Moment hierarchy for the spin-1 Heisenberg model on the stacked triangular lattice, J = (0.6, 1)

Spins 1 sit on the infinite stacked triangular lattice (identical layers directly above each other). Its 3D cell has one site (A), and A(1,0,0) is A shifted by (1,0,0) cells. Each cell's four bonds form two symmetry classes:
class 1, J₁ = 0.6: A–A(1,0,0), A–A(0,1,0), A–A(1,−1,0) (in a layer, making sheets)
class 2, J₂ = 1: A–A(0,0,1) (between layers, making chains)
H = Σ J Sᵢ·Sⱼ counts each bond once, with ħ = 1. Bound the ground-state energy per site, e.

Bounds and proved ranges are rounded outwards (lower ends down, upper ends up), and a tiny safety margin can shift even round values. Gaps and percentages come from the printed numbers.

Let c₁, c₂ be the means of ⟨S·S⟩ over each class. Then e = 1.8 c₁ + c₂. Squares give a first bound. Their four-spin terms cancel by S×S = iS, and an unbonded pair is given its extreme S·S.
Let S be A's spin, and L₁ the sum over A(1,0,0), A(−1,0,0), A(0,1,0), A(0,−1,0), A(1,−1,0), A(−1,1,0) and L₂ the sum over A(0,0,1), A(0,0,−1). For U = −5.06 S − 0.53 L₁ − L₂ + iS×(0.53 L₁ + L₂) and V = 5.06 + S·(0.53 L₁ + L₂),
  0 ≤ U†·U + V² = 76.8108 + 15.2481 S·L₁ + 27.36 S·L₂ + 0.8427 L₁² + 3.18 L₁·L₂ + 3L₂².
On average S·L₁ = 6c₁, S·L₂ = 2c₂, L₁² ≤ 30 + 12c₁, L₁·L₂ ≤ 12 and L₂² ≤ 6, so 101.601 c₁ + 54.72 c₂ ≥ −158.2518.
Multiplying by 0.01772 gives e ≥ −2.80423 + R, with the remainder R = −0.00037 c₁ + 0.03037 c₂ (rounded away from zero). Since c₁ ≤ 1 and c₂ ≥ −2, R ≥ −0.06111. So e ≥ −2.8654.

Any state bounds e from above. These repeat a unit along the given cell vectors, perhaps with commuting or disjoint gates on top, so that interval arithmetic can evaluate them on the infinite lattice.
optimized unit | repeated by | e ≤
six unentangled spins | (2,−1,0) (1,1,0) (0,0,2) | −1.9 + 10⁻⁶
six spins with 24 commuting gates exp(−iθSᶻSᶻ), one a bond, in local axes | (2,−1,0) (1,1,0) (0,0,2) | −2.1156
one 6-site cluster | (2,−1,0) (1,1,0) (0,0,2) | −1.9953
one 6-site cluster joined by three 2-site gates | (2,−1,0) (1,1,0) (0,0,2) | −2.0751

The matrix ⟨P†Q⟩ over any list of operators is positive semidefinite in every state. A ground state averaged over symmetries keeps its energy, so entries can be equated under translations and 24 point operations, and many vanish or coincide by spin symmetries and time reversal. Optimizing over the remaining entries, or moments, is a semidefinite program, whose dual certificate is verified in interval arithmetic. The list is centred on A, with 1 included, and reach is the sum of an operator's sites' distances from the centre, in bonds. For example, with A, A(1,0,0), A(0,0,1) as sites 0 to 2, the matrix's real part, summed over components, includes
P \ Q | S₀ | S₁ | S₂ | iS₀×S₁ | iS₀×S₂
S₀ | 2 | c₁ | c₂ | −c₁ | −c₂
S₁ | c₁ | 2 | ⟨S₁·S₂⟩ | c₁ | 0
S₂ | c₂ | ⟨S₁·S₂⟩ | 2 | 0 | c₂
iS₀×S₁ | −c₁ | c₁ | 0 | 4 − c₁ − ⟨(S₀·S₁)²⟩ | 2⟨S₁·S₂⟩ − Re⟨(S₀·S₁)(S₀·S₂)⟩
iS₀×S₂ | −c₂ | 0 | c₂ | 2⟨S₁·S₂⟩ − Re⟨(S₀·S₁)(S₀·S₂)⟩ | 4 − c₂ − ⟨(S₀·S₂)²⟩

rung | operators added (how many) | moments | e ≥ | relative gap to −2.1156 | uncertified c₁, c₂ | seconds
1 | Sᵢ to reach 1 (9) | 6 | −3.8001 | 80% | −1.00, −2.00 | <0.1
2 | Sᵢ to reach 2 (35) | 21 | −3.8001 | 80% | −1.00, −2.00 | <0.1
3 | Sᵢ·Sⱼ on bonds to reach 5 (198) | 214 | −3.8001 | 80% | −1.00, −2.00 | 0.5
4 | Sᵢ×Sⱼ on bonds to reach 4 (82) | 352 | −2.3472 | 11% | −0.59, −1.29 | 1
5 | rank-2 SᵢSⱼ on bonds to reach 4 (82) | 352 | −2.3472 | 11% | −0.59, −1.29 | 0.9
6 | products of spins two steps apart to reach 2 (144) | 880 | −2.2676 | 7.2% | −0.56, −1.26 | 2
7 | three-spin products to reach 2 (112) | 953 | −2.2558 | 6.6% | −0.55, −1.26 | 3
8 | Sᵢ to reach 4 (189); Sᵢ·Sⱼ on bonds to reach 6 (252); Sᵢ×Sⱼ on bonds to reach 5 (198); rank-2 SᵢSⱼ on bonds to reach 6 (252) | 2318 | −2.2256 | 5.2% | −0.55, −1.24 | 22
Rank 2 is the symmetric traceless part of the tensor product, and pairs two steps apart get all three products. Three-spin products live on connected triples, as Sᵢ(Sⱼ·Sₖ) and Sᵢ·(Sⱼ×Sₖ). The levels of a two-arm star require 2c₂ ≥ −3, but rungs 1, 2 and 3 have −4.00, −4.00 and −4.00. Rung 4 has −2.58.

Starting from rung 7's −2.2558, each group of operators is either dropped or extended by one shell, and the extensions' gains were used to choose rung 8:
operators | e ≥ if dropped | next reach (how many) | moments | e ≥ if extended
Sᵢ | −2.3545 | 3 (91) | 1107 | −2.2387
Sᵢ·Sⱼ on bonds | −2.2811 | 6 (252) | 1055 | −2.2556
Sᵢ×Sⱼ on bonds | −2.3347 | 5 (198) | 1437 | −2.2404
rank-2 SᵢSⱼ on bonds | −2.2558 | 5 (198) | 1437 | −2.2558
products of spins two steps apart | −2.3017 | 3 (288) | 1313 | −2.2514
three-spin products | −2.2676 | 3 (312) | 1762 | −2.2424
Dropping Sᵢ costs most, 0.0987 or 70% of that rung's gap. Of the extensions that were run, that of Sᵢ gains most, 0.0171 or 12% of that rung's gap.

Rung 8 raises the −2.8654 worked out above to −2.2256, with a separate certificate that isn't printed. So −2.2256 ≤ e ≤ −2.1156, which is 0.2156 to 0.3256 below the unentangled state's −1.9. Diagonalizing 12 sites with periods (2,0,1) (2,−2,−1) (0,2,−1) gives an uncertified −1.7627, which the upper bound rules out for the infinite lattice. Minimizing and maximizing a mean under rung 7 and e ≤ −2.1156 bounds it too.
symmetry-averaged mean | rung 8, uncertified | best trial state | proved range
c₁ | −0.549 | −0.521 | −0.628 to −0.396
c₂ | −1.237 | −1.178 | −1.402 to −0.985
S·S on A–A(1,0,1) (2 steps) | 0.467 | not run | 0.336 to 0.527
S·S on A–A(1,1,0) (2 steps) | 0.831 | not run | ≥ 0.015
S·S on A–A(1,1,1) (3 steps) | −0.853 | not run | −1.127 to 0.026
S·S on A–A(2,0,1) (3 steps) | 0.392 | not run | −0.665 to 0.666
S·S on A–A(1,1,2) (4 steps) | 0.854 | not run | not run

At other values of J₁, rung 7 and a state with commuting gates, its repeating unit and angles chosen afresh for each row, give these bounds, beside the rung's uncertified means:
J₁ | e ≥ | e ≤ | relative gap | c₁ | c₂ | S·S on A–A(1,0,1)
0 | −1.4505 | −1.2789 | 13% | 0.00 | −1.45 | 0.00
0.2 | −1.6435 | −1.5269 | 7.6% | −0.44 | −1.38 | 0.42
0.4 | −1.9340 | −1.8106 | 6.8% | −0.52 | −1.31 | 0.46
0.8 | −2.5942 | −2.4337 | 6.6% | −0.57 | −1.22 | 0.48
1 | −2.9431 | −2.7602 | 6.6% | −0.59 | −1.18 | 0.48
1.4 | −3.6600 | −3.4284 | 6.8% | −0.61 | −1.12 | 0.48